Ising star of six spins with a uniform cavity mode

With Pauli matrices X, Y, Z, and no cut-off on the quanta, whose energy is the unit,
H = h + a†a + gV(a + a†), g = 0.3,
h = 0.5(X₁ + X₂ + X₃ + X₄ + X₅ + X₆) + 0.25(Z₁Z₂ + Z₁Z₃ + Z₁Z₄ + Z₁Z₅ + Z₁Z₆),
V = Z₁ + Z₂ + Z₃ + Z₄ + Z₅ + Z₆.
Enclose the lowest energy E.

Bounds are rounded outwards (lower ones down, upper ones up). Gaps come from the printed numbers.

h has the lowest level −3.163. With |A|² = A†A, dropping |a + gV|² leaves h − 0.09V² ≥ −3.897, where
V² = 6 + 2(Z₁Z₂ + Z₁Z₃ + Z₁Z₄ + Z₁Z₅ + Z₁Z₆ + Z₂Z₃ + Z₂Z₄ + Z₂Z₅ + Z₂Z₆ + Z₃Z₄ + Z₃Z₅ + Z₃Z₆ + Z₄Z₅ + Z₄Z₆ + Z₅Z₆).
The bound ignores the commutators
C = [h, V] = −i(Y₁ + Y₂ + Y₃ + Y₄ + Y₅ + Y₆),
D = [V, C] = −2(X₁ + X₂ + X₃ + X₄ + X₅ + X₆),
C†C = 6 + 2(Y₁Y₂ + Y₁Y₃ + Y₁Y₄ + Y₁Y₅ + Y₁Y₆ + Y₂Y₃ + Y₂Y₄ + Y₂Y₅ + Y₂Y₆ + Y₃Y₄ + Y₃Y₅ + Y₃Y₆ + Y₄Y₅ + Y₄Y₆ + Y₅Y₆).

Eigenstates have ⟨[H, Va]⟩ = ⟨(C − V)a − gV²⟩ = 0. Adding cg times this and its adjoint turns the square into |a + g(1 − c)V − gcC|², and leaves h − g²[(1 + c²)V² − c(1 − c)D + c²C†C]. Its lowest level, a lower bound on E for any c, is at least −3.860 at c = 0.05, −3.835 at 0.1, −3.823 at 0.15, −3.823 at 0.2 and −3.836 at 0.25 (near the best of eleven values tried, 30 ms in all). For c = 0.15 the operator is
h − 0.092025V² + 0.011475D − 0.002025C†C = −0.5643 + 0.47705(X₁ + X₂ + X₃ + X₄ + X₅ + X₆) − 0.00405(Y₁Y₂ + Y₁Y₃ + Y₁Y₄ + Y₁Y₅ + Y₁Y₆ + Y₂Y₃ + Y₂Y₄ + Y₂Y₅ + Y₂Y₆ + Y₃Y₄ + Y₃Y₅ + Y₃Y₆ + Y₄Y₅ + Y₄Y₆ + Y₅Y₆) + 0.06595(Z₁Z₂ + Z₁Z₃ + Z₁Z₄ + Z₁Z₅ + Z₁Z₆) − 0.18405(Z₂Z₃ + Z₂Z₄ + Z₂Z₅ + Z₂Z₆ + Z₃Z₄ + Z₃Z₅ + Z₃Z₆ + Z₄Z₅ + Z₄Z₆ + Z₅Z₆).

The adiabatic bound works with the coordinate q = (a + a†)/2 instead. The zero-point energy of an oscillator of frequency κ gives a†a ≥ (1 − κ²)q² − (1 − κ)/2, and what is left can be minimized at each q. The lowest level of h + 0.6qV is concave in q, so it lies above its chords, and its slope is at most 3.6 in size. At q = 0, ±0.4, …, ±2.4 it is at least −3.164, −3.487, −4.168, −5.006, −5.955, −7.016, −8.195. With κ = 0.2 the worst piece is −2.492 − 2.095q + 0.96q² − 0.4, at q ≈ 1.091, so E ≥ −4.035. A finer and wider grid gives −4.026 at κ = 0.2, and a coherent state at q = 1.1 gives E ≤ −3.575.

Ritz gives −3.419 with 1 quantum, −3.550 with 2, −3.657 with 4 and −3.68236 with 8. From below, E ≥ x if every 64×64 pivot Fₙ = h + n − x − (n + 1)g²VFₙ₊₁⁻¹V is positive, where a completed square shows Fₙ ≥ n/2 for large n. With that and Ritz at 24 quanta, E is in [−3.6826299, −3.6826298] (0.2 s). Relative to the shift from h's level (≈ 0.520) the gaps are 41% (square), 27% (commutator) and 66% (adiabatic).

uncertified means | h | V² | D | C†C
lowest level at c = 0 | −2.76 | 12.62 | 9.61 | 3.67
at c = 0.15 | −2.70 | 13.31 | 9.21 | 3.71
Ritz state, with ⟨a†a⟩ ≈ 0.94 | −2.55 | 13.40 | 8.12 | 6.51

As g varies, with the lower bounds on the left:
g | square | commutator (c) | adiabatic (κ) | E | coherent state
0.075 | −3.194 | −3.187 (0.25) | −3.204 (0.92) | [−3.180, −3.179] | −3.163
0.15 | −3.294 | −3.265 (0.25) | −3.326 (0.7) | [−3.234, −3.233] | −3.163
0.225 | −3.496 | −3.437 (0.2) | −3.565 (0.4) | [−3.360, −3.359] | −3.202
0.3 | −3.897 | −3.823 (0.15) | −4.026 (0.2) | [−3.683, −3.682] | −3.575
0.45 | −6.554 | −6.534 (0.05) | −6.924 (0.05) | [−6.455, −6.454] | −6.431
0.6 | −11.951 | −11.943 (0.02) | −12.405 (0) | [−11.909, −11.908] | −11.899